The order of the low levels of HeH₃³⁺ (triangle with a tail, R = 1.5 bohr)

Two electrons move in the continuum around fixed nuclei: He, H(1) and H(2) form an equilateral triangle of side R, and H(3) is a distance R beyond H(2), on the line from the triangle's centre, where R = 1.5. In atomic units Ĥ = h₁ + h₂ + 1/r₁₂, with h = −∇²/2 − 2/r_He − 1/r_H(1) − 1/r_H(2) − 1/r_H(3). Energies omit the nuclear repulsion, 2·1/1.5 + 2·2/1.5 + 1/2.898 + 2/2.898 ≈ 5.035. The point group is Cs, with He at (1.02, 0, 0), H(1) at (0.13, 1.21, 0), H(2) at (−0.48, −0.16, 0) and H(3) at (−1.69, −1.05, 0). Levels are numbered 1¹A′, 2¹A′, … in each sector. How much of their order can be proved?

Bounds are rounded outwards (lower ones down, upper ones up). Gaps come from the printed numbers.

The states of h below −0.96 are counted by the eigenvalues above 1 of its Birman–Schwinger kernel. Expanding that in 1540 Sturmians, with a bound on the rest, shows that eigenvalue number 14 is at most 0.97, so there are only 13: 9×a′ + 4×a″. Gaussian orbitals |i⟩ approximate those, and 6×a′ + 3×a″ more allow for correlation. Bounds on their residuals prove h ≥ Σ eᵢ|i⟩⟨i| − 0.96(1 − P), where P projects on all 22. These are the main ones used below, with their radius about the centre of charge, their mean inverse distance from each kind of centre (which shows where they sit) and their e:

orbital | √⟨r²⟩ | ⟨1/r_He⟩ | ⟨1/r_H(1)⟩ | ⟨1/r_H(2)⟩ | ⟨1/r_H(3)⟩ | e
1a′ | 1.17 | 1.83 | 0.77 | 0.82 | 0.38 | −3.789
2a′ | 1.42 | 0.90 | 0.68 | 1.16 | 0.67 | −2.656
3a′ | 1.69 | 0.67 | 1.10 | 0.69 | 0.52 | −2.255
1a″ | 1.84 | 0.65 | 0.57 | 0.62 | 0.39 | −1.860
4a′ | 2.3 | 0.53 | 0.48 | 0.69 | 0.87 | −1.728
5a′ | 2.5 | 0.63 | 0.42 | 0.48 | 0.43 | −1.497

Without repulsion a configuration has its bare energy, the sum of its e. A state with an electron outside P is only known to lie above −3.789 − 0.96 = −4.749, a ceiling on every bound from these orbitals. Bazley's projection restores part of the repulsion: by Cauchy–Schwarz, 1/r₁₂ is at least the operator that is (Q r₁₂ Q)⁻¹ on a set Q of configurations and 0 elsewhere, so that replacement lowers every level. Here Q holds all 484 products, and the true Ĥ in the same space gives upper bounds (18 s). Each gap is relative to the level's distance below the one-electron ion at −3.788.

level | leading configuration (uncertified) | its bare energy | lower | upper | gap
1¹A′ | (1a′)² 92% | −3.789 − 3.789 = −7.578 | −6.614 | −6.552 | 2.2%
1³A′ | 1a′ 2a′ 97% | −3.789 − 2.656 = −6.445 | −5.901 | −5.889 | 0.57%
2¹A′ | 1a′ 2a′ 73% | −3.789 − 2.656 = −6.445 | −5.709 | −5.663 | 2.5%
2³A′ | 1a′ 3a′ 96% | −3.789 − 2.255 = −6.044 | −5.504 | −5.485 | 1.1%
3¹A′ | 1a′ 3a′ 79% | −3.789 − 2.255 = −6.044 | −5.385 | −5.327 | 3.8%
1³A″ | 1a′ 1a″ 96% | −3.789 − 1.860 = −5.649 | −5.118 | −5.106 | 0.91%
3³A′ | 1a′ 4a′ 95% | −3.789 − 1.728 = −5.517 | −5.067 | −5.045 | 1.8%
1¹A″ | 1a′ 1a″ 90% | −3.789 − 1.860 = −5.649 | −5.054 | −5.032 | 1.8%
4¹A′ | 1a′ 4a′ 88% | −3.789 − 1.728 = −5.517 | −5.000 | −4.948 | 4.5%
4³A′ | 1a′ 5a′ 98% | −3.789 − 1.497 = −5.286 | −4.848 | −4.821 | 2.6%
5¹A′ | 1a′ 5a′ 68% | −3.789 − 1.497 = −5.286 | −4.813 | −4.767 | 4.7%

The same calculation puts every other level at −4.759 or above, so exactly 6·1 + 5·3 = 21 states lie lower, counting each level's spin and spatial degeneracy. The proved order is 1¹A′ < 1³A′ < 2¹A′ < 2³A′ < 3¹A′ < 1³A″ < {3³A′, 1¹A″} < 4¹A′ < 4³A′ < 5¹A′, with overlapping enclosures in braces.

Separate Temple–Lehmann bounds with correlated Gaussians narrow 1¹A′ to [−6.558864, −6.558730], 1³A′ to [−5.891317, −5.890797], 2¹A′ to [−5.6705, −5.6693], 3¹A′ to [−5.3418, −5.3391] and 1³A″ to [−5.108966, −5.108041].

Where one configuration makes up at least half of both a triplet and a singlet of the same symmetry, the best of these enclosures test Hund's rule. The means are those of the pure configuration in each spin:

configuration | levels | ⟨r₁₂⟩ | ⟨1/r₁₂⟩ | singlet − triplet | lower level
1a′ 2a′ | 1³A′, 2¹A′ | 1.98, 1.61 | 0.581, 0.896 | [0.220297, 0.222017] | triplet
1a′ 3a′ | 2³A′, 3¹A′ | 2.00, 1.76 | 0.579, 0.748 | [0.1432, 0.1649] | triplet
1a′ 1a″ | 1³A″, 1¹A″ | 2.03, 1.83 | 0.576, 0.706 | [0.054041, 0.076966] | triplet
1a′ 4a′ | 3³A′, 4¹A′ | 2.55, 2.45 | 0.480, 0.582 | [0.045, 0.119] | triplet
1a′ 5a′ | 4³A′, 5¹A′ | 2.44, 2.39 | 0.480, 0.574 | [0.008, 0.081] | triplet